Extinction rate of a population with double branching and coalescence

Each site of an infinite chain is empty (0) or holds a particle (1). Strings of adjacent sites change as follows:
1 → 0 at rate 1
010 → 111 at rate 1.5
11 → 10 and 11 → 01 at rate 1.5 each
Bound the gap α above the empty state: the supremum of the rates at which the mean particle number decays exponentially from every finite start.

Bounds are rounded outwards (lower ones down, upper ones up). The percentage width comes from the printed bounds.

Let [w] count the occurrences of a pattern w, with * for any site, and let a prime denote the expected rate of change. Empty sites can be eliminated, as in [10] = [1] − [11]. Then
[1]′ = 2[1] − 9[11] + 3[111]
[11]′ = 3[1] − 11[11] + 3[1*1] − 3[111] − 1.5[1*11] − 1.5[11*1] + 3[1111]
[111]′ = 1.5[1] − 3[11] + 3[1*1] − 10.5[111] − 3[1111] − 3[11*11] + 3[11111]

Lower bounds. These equations need not close. It is enough to find a combination F, at least a multiple of the particle number, with F′ ≤ −γF in every finite configuration; then α ≥ γ.
- F = [1] has F′ = 2[1] − 9[11] + 3[111]. On the configurations 1, 11, 101, 111, 1001, 1011, 1101, 1111, −F′/F is −2.00, 2.50, −2.00, 3.00, −2.00, 1.00, 1.00, 3.25. In general −F′ + 2F = 6[11] + 3[011] ≥ 0, which does not show decay.
- F = 50[1] − 26[11] = 24[1] + 26[01] has F′ = 22[1] − 164[11] − 78[1*1] + 228[111] + 39[1*11] + 39[11*1] − 78[1111]. On the configurations 1, 11, 101, 111, 1001, 1011, 1101, 1111, −F′/F is −0.44, 1.62, 0.34, 1.14, −0.44, 1.10, 1.10, 0.85. In general −F′ + 0.44F = 2.56[11] + 111[011] + 39[101] + 39[0011] + 39[0101] ≥ 0, which does not show decay.
- F = 100[1] − 95[11] + 41[111] = 46[1] + 13[01] + 41[010] has F′ = −23.5[1] + 22[11] − 162[1*1] + 154.5[111] + 142.5[1*11] + 142.5[11*1] − 408[1111] − 123[11*11] + 123[11111]. On the configurations 1, 11, 101, 111, 1001, 1011, 1101, 1111, −F′/F is 0.24, 0.24, 1.05, 0.23, 0.24, 0.33, 0.33, 0.84. In general −F′ − 0.22F = 0.78[01] + 0.72[010] + 19.5[0101] + 1.12[0110] + 19.5[1010] + 121.88[1111] + 123[01010] ≥ 0, so α ≥ 0.22.

Upper bounds. Ending the process once its particles span more than 3 sites only speeds the decay. The shapes 1, 11, 101, 111 then have the generator G = [[−2.5,0,0,1.5], [5,−5,0,0], [2,0,−5,0], [0,5,4,−9]]. The vector f = (8, 10, 4, 8) has −Gf = (8, 10, 4, 6) ≤ 1.00f, so α ≤ 1.00. Widths 2, 4, 6, 9, 12 with f optimized give 2.50, 0.650, 0.512, 0.4676, 0.4599 (the last in 4 s).

An F with F′ ≥ −γF likewise gives α ≤ γ. Linear programs over the patterns up to each length, verified in integers, give:
length | α ≥ | α ≤ | seconds
1 | fails (≈ −2.0) | 4.00 | 0.2
2 | fails (≈ −0.42) | 1.48 | 0.2
3 | 0.233 | 0.958 | 0.2
4 | 0.393 | 0.686 | 0.2
5 | 0.444 | 0.560 | 0.4
6 | 0.4543 | 0.506 | 0.7
8 | 0.4579 | 0.471 | 12

So 0.4579 ≤ α ≤ 0.4599, a width of 0.43% of the upper bound. Of the lengths tried, 3 is the first to prove exponential extinction.